Bound states of a network with eight attractive vertices and one lead

The wires are AK, CD, DG, GH, HI, IJ, IL, KN of length 1; AB, BC, BE, CF, JK, LM of length 2. A half-infinite lead starts at I. A continuous ψ has the energy ∫ψ′² + Σαψ(vertex)², with α = −2 at J and L; α = −1 at D, E, G, I, M and N; α = 0 at C and K; α = 1 at A, B, F and H. Count the levels λ = −κ² below the continuum, and bound them.

Bounds on λ and κ are rounded outwards (lower ones down, upper ones up), and for the supersolution κ coth κℓ is rounded down and κ/sinh κℓ up. Percentages and factors come from the printed bounds, and are rounded up.

For given vertex values, named after the vertices, the least energy is approached with ψ linear on the wires and nearly constant on the leads:

5A²/2 + 5B²/2 + 2C² + D² − E²/2 + 3F²/2 + G² + 3H² + 2I² − J²/2 + 5K²/2 − L²/2 − M²/2 − AB − 2AK − BC − BE − 2CD − CF − 2DG − 2GH − 2HI − 2IJ − 2IL − JK − 2KN − LM
= −(1/2)(E + B)² + (3/2)(F − C/3)² − (1/2)(M + L)² + (5/2)(A − B/5 − 2K/5)² + (29/10)(B − 5C/29 − 2K/29)² + (152/87)(C − 87D/152 − 3K/152)² + (65/152)(D − 152G/65 − 3K/65)² − (87/65)(G + 65H/87 + K/29)² + (326/87)(H − 87I/326 + 3K/326)² − (1/2)(J + 2I + K)² + (1217/326)(I + 329K/1217 − 326L/1217)² − (326/1217)(L − 329K/326)² + (843/326)(K − 326N/843)² − (326/843)N².

With six negative squares, there are exactly six negative levels.

Cutting every wire at its midpoint lowers all levels, and forcing ψ = 0 at a vertex's neighbours raises the lowest. Either way, each attractive vertex is left at the centre of a star, whose κ solves one equation.

vertex | cut star | pinned star
D, G | κ[2 tanh(κ/2)] = 1, κ ≤ 1.044 | unbound: Σ1/ℓ = 2 ≥ 1
E, M | κ[tanh(κ)] = 1, κ ≤ 1.2 | κ[coth(2κ)] = 1, κ ≥ 0.957
I | κ[1 + 3 tanh(κ/2)] = 1, κ ≤ 0.553 | unbound: Σ1/ℓ = 3 ≥ 1
J, L | κ[tanh(κ/2) + tanh(κ)] = 2, κ ≤ 1.362 | κ[coth(κ) + coth(2κ)] = 2, κ ≥ 0.742
N | κ[tanh(κ/2)] = 1, κ ≤ 1.544 | unbound: Σ1/ℓ = 1 ≥ 1

So −2.39 ≤ λ₁ ≤ −0.915.

For given vertex values, the least energy plus κ²∫ψ² is a quadratic form. Its matrix Q has the diagonal α + κ×(leads) + Σκ coth κℓ and the off-diagonals −κ/sinh κℓ. At κ = 1.15, (κ coth κℓ, κ/sinh κℓ) is (1.406, 0.810) for ℓ = 1; (1.173, 0.233) for ℓ = 2. Rounded down and applied to (1, 1, 1, 2, 2, 1, 2, 2, 5, 8, 2, 16, 22, 4), Q gives

A: 3.579×1 − 0.233×1 − 0.810×2 = 1.726
B: 4.519×1 − 0.233×(1 + 1 + 2) = 3.587
C: 3.752×1 − 0.233×(1 + 1) − 0.810×2 = 1.666
D: 1.812×2 − 0.810×(1 + 2) = 1.194
E: 0.173×2 − 0.233×1 = 0.113
F: 2.173×1 − 0.233×1 = 1.94
G: 1.812×2 − 0.810×(2 + 2) = 0.384
H: 3.812×2 − 0.810×(2 + 5) = 1.954
I: 4.368×5 − 0.810×(2 + 8 + 16) = 0.78
J: 0.579×8 − 0.810×5 − 0.233×2 = 0.116
K: 3.985×2 − 0.810×(1 + 4) − 0.233×8 = 2.056
L: 0.579×16 − 0.810×5 − 0.233×22 = 0.088
M: 0.173×22 − 0.233×16 = 0.078
N: 0.406×4 − 0.810×2 = 0.004

Such a positive vector with no negative row (a supersolution) makes Q positive semidefinite, so λ₁ ≥ −1.3225. In general Q has one negative pivot for each level below −κ². Take the pivots from A to N.

At κ = 1.141 they are 3.57, 4.48, 3.72, 1.62, 0.153, 2.15, 1.39, 3.33, 4.14, 0.406, 3.64, 0.342, 0.0029, 0.149, and at 1.14 the negative one is N's −0.22, so −1.3019 ≤ λ₁ ≤ −1.2996.
At κ = 0.981 they are 3.32, 4.04, 3.32, 1.38, 0.00081, 1.99, 1.06, 2.91, 3.64, 0.121, 2.71, −0.297, 0.287, 0.037, and at 0.98 the negative ones are E's −0.00012 and L's −0.29, so −0.9624 ≤ λ₂ ≤ −0.9604.
At κ = 0.966 they are 3.30, 4.00, 3.29, 1.36, −0.013, 1.98, 1.04, 2.88, 3.59, 0.095, 2.51, −0.508, 0.168, 0.0024, and at 0.965 the negative ones are E's −0.014, L's −0.53 and N's −0.0011, so −0.9332 ≤ λ₃ ≤ −0.9312.
At κ = 0.834 they are 3.12, 3.65, 2.98, 1.18, −0.134, 1.85, 0.763, 2.40, 3.17, −0.134, 3.87, 0.241, −0.547, 0.00026, and at 0.833 the negative ones are E's −0.13, J's −0.14, M's −0.56 and N's −0.00083, so −0.6956 ≤ λ₄ ≤ −0.6938.
At κ = 0.627 they are 2.87, 3.16, 2.56, 0.912, −0.311, 1.66, 0.280, 0.116, −4.57, 0.058, 0.446, −3.92, −0.223, 0.129, and at 0.626 the negative ones are E's −0.31, I's −7.3, J's −0.015, M's −0.95 and N's −0.018, so −0.3932 ≤ λ₅ ≤ −0.3918.
At κ = 0.413 they are 2.67, 2.75, 2.20, 0.683, −0.468, 1.46, −0.320, 6.07, 2.43, −0.724, 2.63, −0.537, −0.019, 0.0092, and at 0.412 the negative ones are E's −0.47, G's −0.32, J's −0.73, L's −0.54, M's −0.020 and N's −0.0054, so −0.17057 ≤ λ₆ ≤ −0.16974.

Against those upper bounds, κ² of the deepest cut stars overstates the binding energies by at most 84%, 94%, 100%, a factor of 2.1, a factor of 3.7 and a factor of 6.5, and the supersolution, with κ set just above the numerical ground state's, overstates the first by at most 1.8%.